Free energy of the Potts lattice gas on the ruby lattice

The infinite ruby lattice has sites A to F in each cell (x,y). The bonds are A–B, A–C, A–D(−1,0), A–E(0,−1), B–C, B–D, B–F(0,−1), C–E, C–F(−1,0), D–E, D–F, E–F and their translates, where a bare letter means cell 0. Each site is empty (0, with n = 0) or holds a particle a, b or c (n = 1). sᵢⱼ is 1 for two particles of the same species and otherwise 0. The Boltzmann weight has a factor (2/5)^sᵢⱼ for each bond and 8^nᵢ for each site. Z sums these weights on a box of N sites with free boundaries. Bound p = lim (ln Z)/N, which is −βf per site.

Bounds are rounded outwards (lower ones down, upper ones up). Gaps and percentages come from the printed numbers.

Give the states 0, a, b, c independent probabilities (1/9, 8/27, 8/27, 8/27) on every site. By Gibbs–Bogoliubov, p is at least any state's entropy plus its mean log weight, here 1.3254 + 0.5267 ln(2/5) + (8/9) ln 8, so p ≥ 2.6911.

Order the sites by y, then x, then letter, and write the weight as a product of one factor W per site, which depends on that site and on a few earlier ones, its shield. Summing over the last site turns its W into a number R(shield), and so on backwards, so each site multiplies Z by between min R and max R. Moving a positive factor from some sites in one W to their translates in another leaves p unchanged, and can make R more even. Each site is numbered 0, and its shield 1, 2, … is the first k of its list, but always includes those before the semicolon, with which it interacts.
A: D(−1,0), E(0,−1); F(−1,0), F(0,−1), E(1,−1), F(1,−1)
B: A, F(0,−1); F(−1,0), E(1,−1), F(1,−1), E(2,−1)
C: B, A, F(−1,0); E(1,−1), F(1,−1), E(−1,0)
D: B; C, E(1,−1), F(1,−1), E(2,−1), F(−1,0)
E: D, C; F(1,−1), E(1,−1), F(−1,0), E(−1,0)
F: E, D; F(1,−1), E(1,−1), E(2,−1), F(−1,0)
Shield states are listed up to permuting the species.

With nothing moved, only the sites that interact with site 0 matter.
A: W = (2/5)^(s₀₁ + s₀₂) · 8^n₀, so R(00) = 1 + 3×8 = 25, R(0a) = R(a0) = 1 + 16/5 + 2×8 = 101/5, R(aa) = 1 + 32/25 + 2×8 = 457/25, R(ab) = 1 + 2×16/5 + 8 = 77/5.
B: W = (2/5)^(s₀₁ + s₀₂) · 8^n₀, so R(00) = 1 + 3×8 = 25, R(0a) = R(a0) = 1 + 16/5 + 2×8 = 101/5, R(aa) = 1 + 32/25 + 2×8 = 457/25, R(ab) = 1 + 2×16/5 + 8 = 77/5.
C: W = (2/5)^(s₀₁ + s₀₂ + s₀₃) · 8^n₀, so R(000) = 1 + 3×8 = 25, R(00a) = R(0a0) = R(a00) = 101/5, R(0aa) = R(a0a) = R(aa0) = 457/25, R(0ab) = R(a0b) = R(ab0) = 77/5, R(aaa) = 2189/125, R(aab) = R(aba) = R(abb) = 337/25, R(abc) = 1 + 3×16/5 = 53/5.
D: W = (2/5)^s₀₁ · 8^n₀, so R(0) = 1 + 3×8 = 25, R(a) = 1 + 16/5 + 2×8 = 101/5.
E: W = (2/5)^(s₀₁ + s₀₂) · 8^n₀, so R(00) = 1 + 3×8 = 25, R(0a) = R(a0) = 1 + 16/5 + 2×8 = 101/5, R(aa) = 1 + 32/25 + 2×8 = 457/25, R(ab) = 1 + 2×16/5 + 8 = 77/5.
F: W = (2/5)^(s₀₁ + s₀₂) · 8^n₀, so R(00) = 1 + 3×8 = 25, R(0a) = R(a0) = 1 + 16/5 + 2×8 = 101/5, R(aa) = 1 + 32/25 + 2×8 = 457/25, R(ab) = 1 + 2×16/5 + 8 = 77/5.
Hence 77/5 × 77/5 × 53/5 × 101/5 × 77/5 × 77/5 ≤ e^(6p) ≤ 25 × 25 × 25 × 25 × 25 × 25, and 2.717 ≤ p ≤ 3.219.

At k = 1, move factors from 2 of A to 0 of E; 2 of B to 0 of F; 2 of C to 0 of A; 1 of C to 0 of B; 1 of D to 0 of B; 2 of E to 0 of C; 2 of F to 0 of D; 1 of F to 0 of E; 1,2 of C to 0,1 of B and 1,2 of F to 0,1 of E.
A: W = (2/5)^(s₀₁ + s₀₂) · 8^n₀ · (4/3)^n₂ · (5/7)^n₀, so R(00) = 1 + 3×40/7 = 127/7, R(0a) = 4/3 + 64/21 + 2×160/21 = 412/21, R(a0) = 1 + 16/7 + 2×40/7 = 103/7, R(aa) = 4/3 + 128/105 + 2×160/21 = 1868/105, R(ab) = 4/3 + 2×64/21 + 160/21 = 316/21.
B: W = (2/5)^(s₀₁ + s₀₂) · 8^n₀ · (5/4)^(−n₀ + n₂ + s₀₁) · (3/4)^n₀, so R(00) = 1 + 3×24/5 = 77/5, R(0a) = 5/4 + 12/5 + 2×6 = 313/20, R(a0) = 1 + 12/5 + 2×24/5 = 13, R(aa) = 5/4 + 6/5 + 2×6 = 289/20, R(ab) = 5/4 + 3 + 12/5 + 6 = 253/20.
C: W = (2/5)^(s₀₁ + s₀₂ + s₀₃) · 8^n₀ · (7/5)^n₂ · (4/3)^n₁ · (4/5)^(n₀ + s₁₂), so R(000) = 20.20, R(00a) = 16.36, R(0a0) = 22.90, R(0aa) = 20.75, R(0ab) = 17.53, R(a00) = 21.81, R(a0a) = 19.77, R(a0b) = 16.69, R(aa0) = 22.14, R(aaa) = 21.22, R(aab) = 16.40, R(ab0) = 1.867 + 2×4.779 + 11.947 ≈ 23.37, R(aba) = R(abb) = 20.50, R(abc) = 1.867 + 3×4.779 ≈ 16.20.
D: W = (2/5)^s₀₁ · 8^n₀ · (5/4)^(−n₀ + n₁), so R(0) = 1 + 3×32/5 = 101/5, R(a) = 5/4 + 16/5 + 2×8 = 409/20.
E: W = (2/5)^(s₀₁ + s₀₂) · 8^n₀ · (3/4)^n₀ · (5/4)^(−n₀ + n₂) · (6/5)^s₀₁, so R(00) = 1 + 3×24/5 = 77/5, R(0a) = 5/4 + 12/5 + 2×6 = 313/20, R(a0) = 1 + 288/125 + 2×24/5 = 1613/125, R(aa) = 5/4 + 144/125 + 2×6 = 7201/500, R(ab) = 5/4 + 72/25 + 12/5 + 6 = 1253/100.
F: W = (2/5)^(s₀₁ + s₀₂) · 8^n₀ · (4/5)^(n₀ − n₁ − n₂) · (5/6)^s₁₂, so R(00) = 1 + 3×32/5 = 101/5, R(0a) = R(a0) = 5/4 + 16/5 + 2×8 = 409/20, R(aa) = 125/96 + 4/3 + 2×25/3 = 1853/96, R(ab) = 25/16 + 2×4 + 10 = 313/16.
Hence, rounding outwards, 103/7 × 253/20 × 16.20 × 101/5 × 1253/100 × 1853/96 ≤ e^(6p) ≤ 412/21 × 313/20 × 23.38 × 409/20 × 313/20 × 409/20, and 2.750 ≤ p ≤ 2.945.

Next, arbitrary moved factors are optimized for each side separately, the lower one by a local search. The upper bound is then the Markov entropy decomposition, which replaces the entropy per site by that of a site given its shield. Gaps are relative to Δ = p − 2.6023, the gain over uniformly random states, which is 0.217 at the midpoint of the best bounds.
k | shield states | p ≥ | p ≤ | gap/Δ | time
1 | 37 | 2.773 | 2.876 | 47% | 0.3 s
2 | 40 | 2.780 | 2.863 | 38% | 0.3 s
3 | 90 | 2.803 | 2.837 | 16% | 0.4 s
4 | 306 | 2.8179 | 2.8210 | 1.4% | 0.7 s
5 | 1,122 | 2.81895 | 2.81973 | 0.36% | 4 s
6 | 4,290 | 2.81925 | 2.81954 | 0.13% | 31 s

The Bethe approximation, 2.8254, lies 2.7% of Δ above the best upper bound. At k = 4, the upper bound is 3.219 with nothing moved, 2.9340 with one-site factors, 2.8261 with pairs, 2.8211 with triples and 2.8210 with four-site factors, as with all factors.

The local distribution that attains the k = 6 upper bound has, uncertified, ⟨sᵢⱼ⟩ = 0.145 and ⟨nᵢ⟩ = 0.912, against 0.263 and 0.889 in the product state. With the weight 8^(nᵢ) changed to w^(nᵢ), w = 160/21 gives p ≤ 2.77513 and w = 42/5 gives p ≤ 2.86413. As p is convex in ln w, with slope ⟨nᵢ⟩, chords to p ≥ 2.81925 prove 0.904 ≤ ⟨nᵢ⟩ ≤ 0.920, averaged over sites.